Spin conditions in density-matrix bounds: Ge₂, (8e, 8o)

The bond length is set to 2.38 Å. H is the Coulomb Hamiltonian of 8 electrons in the 8 natural orbitals of a CASSCF/cc-pVDZ solution, averaged equally over ³B₃u and ¹Ag, with 28 inner orbitals (7 ag, 1 b₁g, 3 b₂g, 3 b₃g, 1 au, 7 b₁u, 3 b₂u, 3 b₃u) kept full. This finite model is defined by its integrals in double precision, and its lower bounds say nothing about the continuum.

Orbitals (D2h labels; main atomic weights):
1 (ag): σ; Ge 4s 87%, Ge 4p 12%
2 (b₁u): σ*; Ge 4s 82%, Ge 4p 18%
3 (b₂u): π; Ge 4p 99%
4 (ag): σ; Ge 4p 87%, Ge 4s 12%
5 (b₃u): π; Ge 4p 100%
6 (b₃g): π*; Ge 4p 100%
7 (b₂g): π*; Ge 4p 98%
8 (b₁u): σ*; Ge 4p 79%, Ge 4s 17%

The determinant Φ with occupations |22211000⟩ and unpaired spins up lies at −4150.5991 hartree. E is H's lowest triplet eigenvalue, in millihartree (mEh) from there, and −E will be called the correlation energy. How much does each way of imposing the spin tighten the lower bound, and can the bounds order the triplet and the singlet of this H?

Energy bounds are rounded outwards (lower ones down, upper ones up). The gaps and percentages that follow come from the printed numbers.

⟨H⟩ is linear in the one- and two-electron density matrices (the moments), so its minimum under conditions that every state obeys is a lower bound, here certified in interval arithmetic. The minimizing moments are called the optimum. With annihilators a, occupations n = a†a and their total N, ⟨B†B⟩ ≥ 0 for any linear combination B of monomials aa (D), a†a† (Q) or a†a (G). For aaa (T1) or a†aa (T2), the three-electron terms cancel in ⟨B†B + BB†⟩ ≥ 0. T2′ is ⟨B†B + CC†⟩ ≥ 0, where C is of type a†aa and B adds single annihilators to it.

Full CI (296 ³B₃u functions) gives a state Ψ with the leading weights |22211000⟩ 0.873, |22011200⟩ 0.037, |22110110⟩ 0.020, |21220010⟩ 0.012, |21121100⟩ 0.0092, |21211001⟩ 0.0071 and occupations 1.983, 1.935, 1.875, 1.014, 0.967, 0.132, 0.065, 0.031. Another triplet lies only about 2.6 mEh higher, so an optimum may resemble a mixture of states more than Ψ. Ψ proves E ≤ −81.80 and is numerically exact, so a lower bound's gap to that is its own slack. The lowest singlet (¹Ag, led by |22220000⟩ 0.741, |22022000⟩ 0.111) is at most −60.71, the lowest quintet (⁵B₂g, led by |22111100⟩ 0.933, |21120110⟩ 0.023) is at most −24.7 and the lowest septet (⁷B₁u, led by |21111110⟩ 0.962, |11121110⟩ 0.014) is at most 130.1.

With only ⟨X(N − 8)⟩ = 0, for X = 1 or a†a, every spin is admitted. ⟨X(S_z − 1)⟩ = 0 admits every S ≥ 1. ⟨S²⟩ = 2 on spin-averaged moments admits mixtures, such as 2/3 singlet and 1/3 quintet (2/3×0 + 1/3×6 = 2). Those trial states give 2/3×(−60.71) + 1/3×(−24.7) ≈ −48.7, which is above E, so this mixture does no harm. One can also fix ⟨S²⟩ together with any S_z of the triplet. In the top component, S_z = 1, which is Ψ's and has 5 ↑ and 3 ↓ electrons, ⟨S₋S₊⟩ = 2 − 1×2 = 0, so ⟨XS₊⟩ = 0 as well.

Lower bounds on E, with gaps over the correlation energy:
imposed | moments | DQG | DQG+T1 | DQG+T1+T2′ | seconds | ⟨S²⟩ at DQG
no spin | 202 | −132.8 (62%) | −113.2 (38%) | −88.84 (8.6%) | 0.06/0.1/0.6 | 2.26
S², averaged | 202 | −132.2 (62%) | −112.6 (38%) | −87.14 (6.5%) | 0.06/0.1/0.6 | 2.00
S_z = 1 alone | 480 | −110.9 (36%) | −97.31 (19%) | −84.57 (3.4%) | 0.2/0.3/2.3 | 2.40
S², S_z = 0 | 480 | −131.4 (61%) | −110.8 (35%) | −86.92 (6.3%) | 0.2/0.3/2.1 | 2.00
S², S_z = 1, S₊ | 480 | −108.1 (32%) | −96.65 (18%) | −83.94 (2.6%) | 0.2/0.4/2.4 | 2.00

The top component closes 48% of the averaged DQG gap.

With S_z = 1 alone, the DQG optimum breaks ⟨XS₊⟩ = 0 for X = a†₃↓a₃↑.
term of XS₊ | Ψ | that optimum
a†₁↑a†₃↓a₃↑a₁↓ | −0.002 | −0.003
a†₂↑a†₃↓a₃↑a₂↓ | −0.003 | −0.003
n₃↓ − n₃↑n₃↓ | 0.015 | 0.064
a†₃↓a†₄↑a₄↓a₃↑ | 0.000 | 0.031
a†₃↓a†₅↑a₅↓a₃↑ | −0.001 | 0.053
a†₃↓a†₆↑a₆↓a₃↑ | −0.014 | 0.004
a†₃↓a†₇↑a₇↓a₃↑ | 0.003 | 0.007
a†₃↓a†₈↑a₈↓a₃↑ | 0.001 | −0.001
sum | −0.001 (0 before rounding) | 0.152

Even in the top component, the DQG optimum violates T1, for example on orbitals 3 [π] and 6 [π*]. For B = a₆↑a₃↓a₃↑ (braces are anticommutators), {B†, B} = n₃↑n₃↓n₆↑ + (1−n₃↑)(1−n₃↓)(1−n₆↑) = 1 − n₃↑ − n₃↓ − n₆↑ + n₃↑n₃↓ + n₃↑n₆↑ + n₃↓n₆↑ has the mean 0.004 in Ψ, but −0.033 in that optimum. Alone, this inequality gains next to nothing.

There too, the DQG optimum violates T2, for example on orbitals 3, 5 [π] and 7 [π*]. For B = a†₃↓a₇↑a₅↑, {B†, B} = (1−n₃↓)n₅↑n₇↑ + n₃↓(1−n₅↑)(1−n₇↑) = n₃↓ − n₃↓n₅↑ − n₃↓n₇↑ + n₅↑n₇↑ has the mean 0.002 in Ψ, but −0.026 in that optimum. Alone, this inequality gains next to nothing.

With averaged moments, the DQG optimum violates T1, for example on orbitals 3 [π] and 6 [π*]. For B = a₆↑a₃↓a₃↑, {B†, B} = n₃↑n₃↓n₆↑ + (1−n₃↑)(1−n₃↓)(1−n₆↑) = 1 − n₃↑ − n₃↓ − n₆↑ + n₃↑n₃↓ + n₃↑n₆↑ + n₃↓n₆↑ has the mean 0.004 in the averaged Ψ, but −0.044 in that optimum.

The singlet is bounded with averaged moments and ⟨S²⟩ = 0. With the top component's bounds and the two trial energies, that encloses its height above the triplet.
conditions | singlet ≥ | at least | at most
DQG | −109.6 | −109.6 − (−81.80) = −27.80 | −60.71 − (−108.1) = 47.39
DQG+T1 | −90.0 | −90.0 − (−81.80) = −8.20 | −60.71 − (−96.65) = 35.94
DQG+T1+T2′ | −65.97 | −65.97 − (−81.80) = 15.83 | −60.71 − (−83.94) = 23.23
DQG+T1+T2′ proves that the triplet is the lower of the two in these orbitals, and the last rung pins the splitting to a width of 7.40, or 35% of the trial energies' difference.